Five electrons on a sphere

Five electrons move on a continuous sphere of radius R = 0.2 bohr. In units of R and ħ²/mR², and with angular momenta l, H = Σ½lᵢ² + ΣV over ten pairs, with V = 0.2/r along the chord r. E is the lowest level of symmetry ²Dᵉ.

Bounds are rounded outwards (lower ones down, upper ones up). Gaps come from the printed numbers.

Shells l = 0, 1, 2, 3, … have energies 0, 1, 3, 6, … This symmetry first occurs in the configuration sp⁴, and has 1, 3, 3, 11, 6, 6, 13, … multiplets at kinetic energies 4, 5, 7, 8, 9, 10, 11, … So r ≤ 2 gives E ≥ 4 + 10 × 0.1 = 5.

In Legendre polynomials 1/r = ΣPₖ and r = 4/3 − (4/5)P₁ − (4/21)P₂ − … By exchange symmetry and angular momentum J, that state and the first of some other symmetries have these numbers of pairs.
pair | J | ⟨1/r⟩ = ⟨P₀⟩ + ⟨P₁⟩ + … | ⟨r⟩ | ²Dᵉ | ⁴Pᵉ | ²Pᵉ | ²Sᵉ
sp, antisymmetric | 1 | 1 − 1/3 = 2/3 | 8/5 | 3 | 7/2 | 2 | 3
sp, symmetric | 1 | 1 + 1/3 = 4/3 | 16/15 | 1 | 1/2 | 2 | 1
p², antisymmetric | 1 | 1 + 0 − 1/5 = 4/5 | 48/35 | 3 | 4 | 4 | 3
p², symmetric | 0 | 1 + 0 + 2/5 = 7/5 | 44/35 | 1/3 | 1/3 | 1/3 | 4/3
p², symmetric | 2 | 1 + 0 + 1/25 = 26/25 | 232/175 | 8/3 | 5/3 | 5/3 | 5/3
For ²Dᵉ, first order is 4 + 0.2 × (2.0000 + 1.3333 + 2.4000 + 0.4667 + 2.7733), so E ≤ 5.795. Bazley's V ≥ Π(ΠV⁻¹Π)⁻¹Π, with Π projecting on this configuration, puts 1/⟨r⟩ for ⟨1/r⟩, giving 4 + 0.2 × (1.8750 + 0.9375 + 2.1875 + 0.2652 + 2.0115) ≈ 5.455, but the untouched levels start at 5, so only that much is proved.

Projecting V + c on all products under a kinetic cut leaves the others above cut − 10c. For example 1/(V + 1.3) ≈ 0.675 − 0.0702P₁ − 0.0560P₂ − 0.0463P₃ − … Against Rayleigh–Ritz there, relative to the Coulomb shift 1.76:
cut | multiplets | c | lower | upper | gap | time
8 | 7 | 0.2 | 5.615 | 5.777 | 9.2% | 60 ms
11 | 30 | 0.5 | 5.681 | 5.768 | 4.9% | 0.21 s
13 | 62 | 0.7 | 5.695 | 5.767 | 4.1% | 0.41 s
16 | 125 | 1 | 5.711 | 5.764 | 3.0% | 0.85 s
19 | 270 | 1.3 | 5.716 | 5.764 | 2.7% | 4.0 s (with set-up for all rows)
At the last cut c = 0 would give 5.671. Altogether 5.716 ≤ E ≤ 5.764. In the trial state's main configurations, the projected (and trial) state has weight 0.988 (0.984) in sp⁴, 0.010 (0.013) in s²p²d, 0.001 (0.002) in sp²d² and 0.001 (0.001) in p⁴d, and its pairs average P₁ ≈ −0.087 (−0.090), P₂ ≈ −0.040 (−0.041) and P₃ ≈ −0.001 (−0.002).

The same method encloses those other symmetries' lowest levels.
symmetry | first in | first order | lowest level | against E
⁴Pᵉ | sp⁴ | 4 + 0.2 × (2.3333 + 0.6667 + 3.2000 + 0.4667 + 1.7333) ≈ 5.680 | [5.627, 5.661] | 0.055 to 0.137 below
²Pᵉ | sp⁴ | 4 + 0.2 × (1.3333 + 2.6667 + 3.2000 + 0.4667 + 1.7333) ≈ 5.880 | [5.789, 5.849] | 0.025 to 0.133 above
²Sᵉ | sp⁴ | 4 + 0.2 × (2.0000 + 1.3333 + 2.4000 + 1.8667 + 1.7333) ≈ 5.867 | [5.770, 5.840] | 0.006 to 0.124 above